10 + 4 unequal charges on the sphere S² with the Gaussian core exp(−3r²)

14 classical particles lie on the unit sphere in ℝ³: 10 of kind A with charge q = 1 and 4 of kind B with charge q = 10. A pair at chord distance r has the energy qq′ times exp(−3r²). Enclose the lowest total energy E₀.

Bounds are rounded outwards (lower ones down, upper ones up). Unless stated otherwise, gaps come from the printed bounds, and shares of the gap are rounded so that they add up.

With t = x·y = 1 − r²/2, two unit charges have f(t) = exp(6t − 6). The zonal polynomials of S² are P₁ = t, P₂ = (3t² − 1)/2, P₃ = (5t³ − 3t)/2, P₄ = (35t⁴ − 30t² + 3)/8, … By the addition theorem, Σ_ij z_i z_j P_k(t_ij) ≥ 0 for any weights z.

First take z = q. Then any h = Σ c_k P_k ≤ f with c₁, c₂, … ≥ 0 gives E₀ ≥ [2500c₀ − 410h(1)]/2, as Σq = 50 and Σq² = 410. That is the Delsarte–Yudin problem for M = 250/41 ≈ 6.098 equal particles. If their low multipoles vanished, a particle's partners would have Σ t^j = M⟨t^j⟩ − 1, with the uniform average ⟨t^j⟩, that is −1, 1.0325, −1, 0.2195, … The best h of degree m touches f at the nodes t of their Gauss or Radau rule, with weights w, and proves 205 Σ w f. The table uses the unrounded t and w.
m | t (w) | f(t) | lower bound
1 | −0.196 (5.1) | 0.0007639 | 0.79
2 | −1 (1.03), 0.008 (4.07) | 6.144×10⁻⁶, 0.002600 | 2.16
3 | −0.969 (1.1), 0.016 (4) | 7.379×10⁻⁶, 0.002728 | 2.23

A single h touches f at the same t for all pairs, whatever their charges. Instead give pairs of the kinds a and b their own h_ab = c_ab + Σ G_k[a, b] P_k ≤ f. If the matrices G_k are positive semidefinite, each multipole term T_k = ½ Σ_ij q_i q_j G_k[a_i, a_j] P_k(t_ij) is nonnegative, and E is a constant plus Σ_pairs qq′(f − h_ab) + Σ T_k. A certificate of degree 4, checked in interval arithmetic, is
h_AA = 0.058705 + 0.17696 P₁ + 0.19603 P₂ + 0.15781 P₃ + 0.08004 P₄
h_AB = 0.028266 + 0.06583 P₁ + 0.06002 P₂ + 0.0301 P₃ + 0.00501 P₄
h_BB = 0.011534 + 0.02449 P₁ + 0.01838 P₂ + 0.00575 P₃ + 0.00032 P₄
The G_k pass an exact positivity test, with determinants 1.6×10⁻⁷, 6.3×10⁻⁷, 1.4×10⁻⁶, 5.1×10⁻⁷. The constant is qq′c_ab for each pair, less ½q² Σ_k G_k[a, a] for each particle:
E₀ ≥ 45 × 0.058705 + 400 × 0.028266 + 600 × 0.011534 − 5 × 0.61084 − 200 × 0.04894 = 8.026325.

Semidefinite programs give the best certificates. The middle columns are the dual optimum's nearest shell with at least 0.05 partners, as t (partners), and are uncertified.
degree | A around A | A around B | B around B | lower bound | seconds
1 | 0.058 (9) | −0.097 (10) | −0.252 (3) | 1.04 | 0.05
2 | 0.396 (7.91) | 0.167 (6.86) | −0.056 (2.68) | 3.85 | 0.07
4 | 0.7 (4.58) | 0.282 (5.34) | 0.024 (2.35) | 8.03 | 0.1
5 | 0.729 (3.93) | 0.322 (4.71) | 0.05 (2.3) | 8.703 | 0.1
6 | 0.759 (3.67) | 0.326 (3.58) | 0.078 (2.56) | 9.062 | 0.2
10 | 0.763 (3.49) | 0.33 (3.42) | 0.083 (2.59) | 9.095 | 0.4
18 | 0.766 (3.37) | 0.331 (3.41) | 0.083 (2.59) | 9.098 | 0.6

The best of 800 numerical descents (point group C2v) has its nearest pairs in these ranges (up to four in a row).
pairs | t (partners) | energy of all such pairs
A around A | 0.83 (1.6), 0.72 to 0.71 (1), 0.55 to 0.54 (1.6), 0.39 to 0.37 (1.2) | 4.4912
A around B | 0.4 to 0.31 (3.5), −0.17 (1), −0.39 to −0.46 (2.5), −0.68 (1) | 2.9520
B around B | 0.1 to 0.06 (2.5), −0.99 (0.5) | 1.8641
So 9.098 ≤ E₀ ≤ 9.308. Relative to the upper bound, the gap is 76% with a single h of degree 3, and with matrices 89% at degree 1, 59% at 2, 14% at 4, 6.5% at 5, 2.6% at 6, 2.3% at 10 and 2.3% at 18.

From unrounded values, the last gap comes from f − h on AB pairs (25%), T₇ (24%), T₆ (19%), f − h on AA pairs (8%) and other terms, each no larger (24% in all). In the degree-18 certificate, the top eigenvectors of G₁, G₂, …, times the charges, weight a B 3.53, 2.87, 1.62, 0.26, −0.92, −1.28, −0.18, 1.12 times as much as an A, against the charge ratio 10.